Rotational levels of ²⁴Mg³⁵Cl up to J = 80

For the ²Σ⁺ state of ²⁴Mg³⁵Cl, with electron spin ignored, let ρ = r/(2.215 Å) > 0 be the scaled bond length and z = 1 − 1/ρ. At rotational quantum number J, in cm⁻¹,

H_J = 0.2415(−d²/dρ² + J(J + 1)/ρ²) + V, V = 221200z² − 214000z³ − 131000z⁴ − 379000z⁵ + 5700000z⁶.

The constant B = 0.2415 belongs to the reduced mass 14.227 u. V was fitted to CCSD(T)/def2-TZVPP energies from 1.97 to 2.63 Å (rms error 2 cm⁻¹ about its unrounded minimum) and made to keep a single well outside that range; the rounded numbers define H_J.

Bound the lowest eigenvalue E(J) for J ≤ 80, and the rotational constant B₀ = 0.2415⟨1/ρ²⟩ of the J = 0 state. All claims are about this model, not about experiment.

Bounds, including the coefficients of linear ones, the range of B₀'s percentage change and any figure marked "at least", are rounded outwards (lower ones down, upper ones up). Gaps and percentages come from the printed numbers.

By Sturm's theorem V ≥ 176190(z − 0.00024)² − 0.05 for all z < 1. The right side is Kratzer's potential, 176190/ρ² − 352295.4/ρ + 176105.4. Its 1/ρ² term joins the centrifugal one, leaving a Coulomb problem at any J. With g = 176190/0.2415 = 729565.217 and n = ½ + √(g + (J + ½)²),

E(J) ≥ 176190·0.99976²·(1 − g/n²) − 0.05.

At J = 0, n = 854.646046 and E ≥ 206.0; at J = 80, n = 858.430922 and E ≥ 1753.6. The curve 176000(z − 0.0002)² − 1, also under V and with its own g = 728778.468, gives a lower bound β on the next level when n is raised by 1.

Trial functions ρ^p exp(−bρ) have rational moments. For J = 0 take p = 956.7 and b = 955, so that (1913.4 − k)⟨zᵏ⁺¹⟩ = (3.4 − 2k)⟨zᵏ⟩ + k⟨zᵏ⁻¹⟩ and ⟨z⟩ = 0.00178, ⟨z²⟩ = 0.000524204, ⟨z³⟩ = 1.69×10⁻⁶, ⟨z⁴⟩ = 8.21×10⁻⁷, ⟨z⁵⟩ = 1.57×10⁻⁹ and ⟨z⁶⟩ = 2.15×10⁻⁹. The kinetic energy is 0.2415·955²/1912.4 = 115.172 and ⟨V⟩ = 115.954 − 0.363 − 0.108 − 0.001 + 0.012. The sum ε, rounded up below, is an upper bound, and with the variance σ² Temple's lower bound is ε − σ²/(β − ε).

J | Kratzer's bound | p | b | ε | σ² | β | Temple's bound
0 | 206.0 | 956.7 | 955 | 230.67 | 40.1 | 615.6 | 230.56
20 | 307.1 | 956.2 | 954 | 331.74 | 40.1 | 716.4 | 331.63
40 | 600.2 | 953.4 | 950 | 624.80 | 40.9 | 1008.6 | 624.68
60 | 1083.5 | 952.54 | 947 | 1108.29 | 40.1 | 1490.1 | 1108.18
80 | 1753.6 | 948.5 | 940 | 1779.68 | 40.8 | 2158 | 1779.56

At J = 80 the gap between the bounds, relative to the rotational energy 1549, is 1.7% with Kratzer's curve (200 ms) and 0.0077% with Temple's (50 ms, given β). Mixing in the powers ρ^(p−2) to ρ^(p+2) gives [1779.641231, 1779.641265], or 2.2×10⁻⁶% (3 ms, given β, p and b), and with ρ^(p−4) to ρ^(p+4) the gap is 6.5×10⁻⁸% (5 ms). Those nine functions give 230.637766 ≤ E(0) ≤ 230.637767, 331.707574 ≤ E(20) ≤ 331.707575, 624.763447 ≤ E(40) ≤ 624.763448, 1108.260548 ≤ E(60) ≤ 1108.260549 and 1779.641259 ≤ E(80) ≤ 1779.641260.

H_J is linear in λ = J(J + 1), so E is a minimum of linear functions and concave in λ. It lies above the chord from λ = 0 to 6480, and below the line given by the J = 0 trial function, whose ⟨1/ρ²⟩ is 1910²/(1913.4·1912.4). For all 81 values of J at once,

230.637 + 0.239043λ ≤ E(J) ≤ 230.67 + 0.240769λ.

At J = 40 (λ = 1640) this reads 622.66752 ≤ E ≤ 625.53116. The chord loses 2.1 there, against 25 for Kratzer's curve.

B₀ is the slope at λ = 0, so it lies between the slopes of the chords on either side. The operator is just as well defined for the unphysical λ = ±¼. Thirteen functions give E ≥ 230.577578572 at λ = −¼, E ≤ 230.637766892 at 0 and E ≥ 230.697955177 at ¼, so 0.24075314 ≤ B₀ ≤ 0.24075328. Zero-point motion thus changes the rotational constant of ²⁴Mg³⁵Cl by −0.3093% to −0.3092%. Dunham's first-order estimate, with ω = 2√(0.2415·221200) and a₁ = −214000/221200 − 2, is B + 3B²(1 + a₁)/ω = 0.24075531, too high by at least 2.0×10⁻⁶.

Concavity also makes the rigid rotor E(0) + B₀λ an upper bound. Its certified excess, beside the usual centrifugal estimate (0.2415²/221200)λ², is:

J | excess | estimate
20 | [0.046509, 0.046571] | 0.0465101
40 | [0.70946, 0.70970] | 0.709148
60 | [3.53370, 3.53423] | 3.53192
80 | [11.0768, 11.0778] | 11.07131

At J = 80 the estimate is too low by at least 0.0054.

Gaps and ratios use the printed bounds unless stated. Intermediate decimals and uncertified values are each rounded from full precision.